Classical Heisenberg spins on the square lattice of alternating rows, with J₁, J₁′, J₁″ and J₂

The infinite square lattice of alternating rows consists of the integer points (x, y), of type A for even y and B for odd y, with metric R² = x² + y². Each site has a classical unit vector S in three dimensions, and H = Σ J Sᵢ·Sⱼ, counting each pair once, with couplings labelled by symmetry class.

class | R² | example | pairs per site
1 | 1 | (0,0) to (0,1), A–B | 1
1′ | 1 | (0,0) to (1,0), A–A | 1/2
1″ | 1 | (0,1) to (1,1), B–B | 1/2
2 | 2 | (0,0) to (1,1), A–B | 2

Bound the ground-state energy per site, E₀, for (J₁, J₁′, J₁″, J₂) = (8, −5, 8, 3), (12, 1, −4, −2), (−6, −1, −6, 6) and (−5, 1, −5, −3).

Decimal bounds are rounded outwards (lower ones down, upper ones up). Gaps come from the printed bounds.

The Luttinger–Tisza method relaxes |S| = 1 on every site to ⟨|S|²⟩ = 1 on average. The energy is then a quadratic form in Fourier modes, so E₀ ≥ min λ(k), where λ is the lowest eigenvalue of Λ = ½ Σ J e^(ik·r), summed over the separations r from one sublattice to another. Here k·r = ux + vy, and the sublattices are those of (0,0) and (0,1). The nonzero upper entries are
Λ₁₁ = J₁′ cos u
Λ₁₂ = J₁ cos v + 2J₂ cos u cos v
Λ₂₂ = J₁″ cos u

Symmetric points of the zone, with some exact eigenvalues, are:
k₁ = (0°, 0°)
k₂ = (0°, 90°): J₁′, J₁″
k₃ = (180°, 0°)
k₄ = (180°, 90°): −J₁″, −J₁′

For (8, −5, 8, 3), in terms of each class's mean C = ⟨Sᵢ·Sⱼ⟩, the energy per site is E = 8C₁ − (5/2)C₁′ + 4C₁″ + 6C₂ ≥ −41/2. A squared sum of the spins a, b, c, … of a cluster is never negative, and averaging it over the cluster's symmetry images constrains these means. Brackets give the classes of its pairs. Elaborate squares can do better than simple ones, but are listed only where they match the best bound from λ.
On the right triangle a (0,0), b (1,0), c (0,1) [ac in class 1; ab in 1′; bc in 2], ⟨|2a − b + c|²⟩ = 6 + 4C₁ − 4C₁′ − 2C₂, so L₁ = 3 + 2C₁ − 2C₁′ − C₂ ≥ 0.
On the right triangle a (0,0), b (0,1), c (1,1) [ab in 1; bc in 1″; ac in 2], L₂ = ⟨|a + b + c|²⟩ = 3 + 2C₁ + 2C₁″ + 2C₂ ≥ 0.
On the sites of L₂, ⟨|2a + b + c|²⟩ = 6 + 4C₁ + 2C₁″ + 4C₂, so L₃ = 3 + 2C₁ + C₁″ + 2C₂ ≥ 0. So E + 79/6 = (2/3)L₁ + (2/3)L₂ + (8/3)L₃ + (7/6)(1 − C₁′) ≥ 0.
In floating point, λ = −13.9353, −5, −8.3007, −8 at the symmetric points. The least found is −13.9353, at k₁. That is weaker than the bound so far. The eigenvector at (0°, 0°) would need |S|² = (1.42, 0.58) on the sublattices.
Lyons and Kaplan fix ⟨|S|²⟩ on each type of site, so a shift of Λ’s diagonal that sums to zero costs unit spins nothing. Adding 49/11 on A and −49/11 on B lifts the least λ to −12.6486, at k₁. A grid of N steps along each reciprocal period misses at most B(2π/N)²/8, where B sums bounds on Λ's second derivatives in those phases. With B = 35/2, the grid N = 8192 (refined only where needed, in interval arithmetic) has the least λ = −12.6486, and so proves E₀ ≥ −12.6487.
Collinear spins at azimuth k·r + φ on the site at r (one φ for each sublattice), with k = (0°, 0°), φ = (0°, 180°), all at polar angle 90° (as whenever none is given), have C = (−1, 1, 1, −1) and E = −25/2. Coplanar spins with k = (180°, 0°), φ = (0°, 180°) and polar angles (2.6°, 149.8°) have C = (−0.88620, 0.99588, 0.49394, −0.84057) and E ≤ −12.6469. So −12.6487 ≤ E₀ ≤ −12.6469. Relative to the size of the upper bound, the gaps were 62% (bonds), 4.1% (squares) and 0.014% (Lyons–Kaplan).

For (12, 1, −4, −2), E = 12C₁ + (1/2)C₁′ − 2C₁″ − 4C₂ ≥ −37/2.
On the sites of L₂, ⟨|2a + b − c|²⟩ = 6 + 4C₁ − 2C₁″ − 4C₂, so L₄ = 3 + 2C₁ − C₁″ − 2C₂ ≥ 0. So E + 29/2 = 2L₄ + 8(1 + C₁) + (1/2)(1 + C₁′) ≥ 0.
Here λ = −9.8815, −4, −14.6941, −1 at the symmetric points. The least found is −14.6941, at k₃. That is weaker than the bound so far. The eigenvector at (180°, 0°) would need |S|² = (1.15, 0.85) on the sublattices.
Adding 5/2 on A and −5/2 on B lifts the least λ to −29/2, at k₃.
Collinear spins with k = (180°, 0°), φ = (0°, 180°) have C = (−1, −1, −1, 1) and E = −29/2. So E₀ = −29/2. The gaps were 28% (bonds) and 0 (squares).

For (−6, −1, −6, 6), E = −6C₁ − (1/2)C₁′ − 3C₁″ + 12C₂ ≥ −43/2.
On the sites of L₁, ⟨|b + 2c − a|²⟩ = 6 − 4C₁ − 2C₁′ + 4C₂, so L₅ = 3 − 2C₁ − C₁′ + 2C₂ ≥ 0.
On the sites of L₂, ⟨|3a − b + 2c|²⟩ = 14 − 6C₁ − 4C₁″ + 12C₂, so L₆ = 7 − 3C₁ − 2C₁″ + 6C₂ ≥ 0. So E + 29/2 = (1/2)L₅ + (3/2)L₆ + (1/2)(1 − C₁) + 2(1 + C₂) ≥ 0.
Here λ = −10, −6, −14.6728, 1 at the symmetric points. The least found is −14.6728, at k₃. That is weaker than the bound so far. The eigenvector at (180°, 0°) would need |S|² = (1.14, 0.86) on the sublattices.
Adding 5/2 on A and −5/2 on B lifts the least λ to −29/2, at k₃.
Collinear spins with k = (180°, 0°), φ = (0°, 0°) have C = (1, −1, −1, −1) and E = −29/2. So E₀ = −29/2. The gaps were 48% (bonds) and 0 (squares).

For (−5, 1, −5, −3), E = −5C₁ + (1/2)C₁′ − (5/2)C₁″ − 6C₂ ≥ −14.
On the sites of L₁, ⟨|a + b − 2c|²⟩ = 6 − 4C₁ + 2C₁′ − 4C₂, so L₇ = 3 − 2C₁ + C₁′ − 2C₂ ≥ 0. So E + 13 = (1/2)L₇ + 4(1 − C₁) + (5/2)(1 − C₁″) + 5(1 − C₂) ≥ 0.
Here λ = −13.4018, −5, −1.1623, −1 at the symmetric points. The least found is −13.4018, at k₁. That is weaker than the bound so far. The eigenvector at (0°, 0°) would need |S|² = (0.74, 1.26) on the sublattices.
Adding −3 on A and 3 on B lifts the least λ to −13, at k₁.
Collinear spins with k = (0°, 0°), φ = (0°, 0°) have C = (1, 1, 1, 1) and E = −13. So E₀ = −13. The gaps were 7.7% (bonds) and 0 (squares).